Gap of a frustration-free condensate with 3 modes

N bosons with annihilators a, b, c have the Hamiltonian H/N, where H = B₁†B₁ + B₂†B₂ + 2B₃†B₃ + 2B₄†B₄ + 2B₅†B₅ and
B₁ = 2a² − ab
B₂ = 4a² − b²
B₃ = a² − c²
B₄ = ab − bc
B₅ = ab − 2c²
Bound the least nonzero level Δ as N → ∞.

All bounds are rounded outwards (lower ones down, upper ones up). The percentage width comes from the printed bounds.

H is a sum of positive terms hᵢⱼ, one for each pair of particles. On monomials in the creation operators it acts by differentiation, and is an integer matrix. Two particles: H = [[44,−2,−8,0,−4], [−4,5,0,−2,−8], [−8,0,2,0,0], [0,−2,0,2,0], [−4,−4,0,0,20]] on a²,ab,b²,bc,c²; and H = 0 on any other pair. So a pair term has norm at most 46.158.

Upper bounds. A condensate φ on which every B vanishes has zero energy. Move one boson to an eigenvector of the weighted sum of ∇B∇Bᵀ/|φ|². That state is an eigenstate of H/N up to an error of order 1/√N, so each nonzero eigenvalue x is at least Δ. For example, by amplitudes a:b:c,
1:2:1 has [[92,−30,−32], [−30,19,−8], [−32,−8,48]]/6, x(6x² − 159x + 848) = 0, so Δ ≤ 7.400.

Lower bounds. H² sums products of pair terms that coincide (≥ 0), share one particle (T) or are disjoint (R ≥ 0). If T + tR ≥ κH for n particles and some fixed t, averaging over the n-subsets of N particles gives T + tR(n − 3)/(N − 3) ≥ κH(N − 2)/(n − 2). For large N the left side is at most H², so Δ ≥ κ/(n − 2). For n = 3, κ is the least generalized eigenvalue away from the zero mode. On the class of connected states on which H acts:
a³,a²b,a²c,ab²,abc,ac²,b³,b²c,bc²,c³: H = [[132,−4,0,−8,0,−4,0,0,0,0], [−12,54,0,−4,−2,−8,−24,0,−4,0], [0,0,44,0,−2,0,0,−8,0,−12], [−24,−4,0,12,0,0,0,−4,−8,0], [0,−4,−4,0,7,0,0,0,−4,−24], [−12,−8,0,0,0,20,0,0,0,0], [0,−8,0,0,0,0,6,0,0,0], [0,0,−8,−4,0,0,0,6,0,0], [0,−4,0,−8,−2,0,0,0,24,0], [0,0,−4,0,−4,0,0,0,0,60]], T = [[11640,−516,0,−768,4,−336,96,32,80,0], [−1548,1098,8,−4,−100,−360,−336,8,−32,48], [0,8,32,32,28,0,0,−32,0,−480], [−2304,−4,32,226,24,96,0,−44,−88,0], [24,−200,56,48,92,16,96,0,−80,−1008], [−1008,−360,0,96,8,64,192,0,32,0], [96,−112,0,0,16,64,24,0,0,0], [96,8,−32,−44,0,0,0,32,16,0], [240,−32,0,−88,−40,32,0,16,200,0], [0,16,−160,0,−168,0,0,0,0,2400]], κ = −9.445
That proves nothing.

Lower bounds on Δ as n grows. Knabe's version uses only the n-particle gap ε and the pair term's norm, and the other columns are κ/(n − 2):
n | largest matrix | gap ε of H ≥ | Knabe (ε − 46.158)/(n − 2) | t = 0 | t = 1 | t = 100 | seconds
3 | 10 | 2.611 | none | fails (≈ −9.4) | fails (≈ −9.4) | fails (≈ −9.4) | 0.01
4 | 15 | 5.703 | none | fails (≈ −5.0) | fails (≈ −3.5) | 6.18 | 0.02
5 | 21 | 10.24 | none | fails (≈ −3.2) | fails (≈ −1.2) | 7.12 | 0.02
7 | 36 | 23.83 | none | fails (≈ −1.4) | 1.48 | 7.29 | 0.02
10 | 66 | 53.69 | 0.9415 | fails (≈ −0.14) | 3.76 | 7.345 | 0.03
15 | 136 | 93.85 | 3.66 | 0.935 | 5.28 | 7.369 | 0.09
25 | 351 | 168.7 | 5.32 | 1.86 | 6.25 | 7.383 | 0.6

So 7.383 ≤ Δ ≤ 7.400, a width of 0.23% of the upper bound. A worst state (uncertified) at n = 25, t = 100 has mean composition 16:65:19%, against 17:67:17% (100% in all before rounding) for the best condensate above.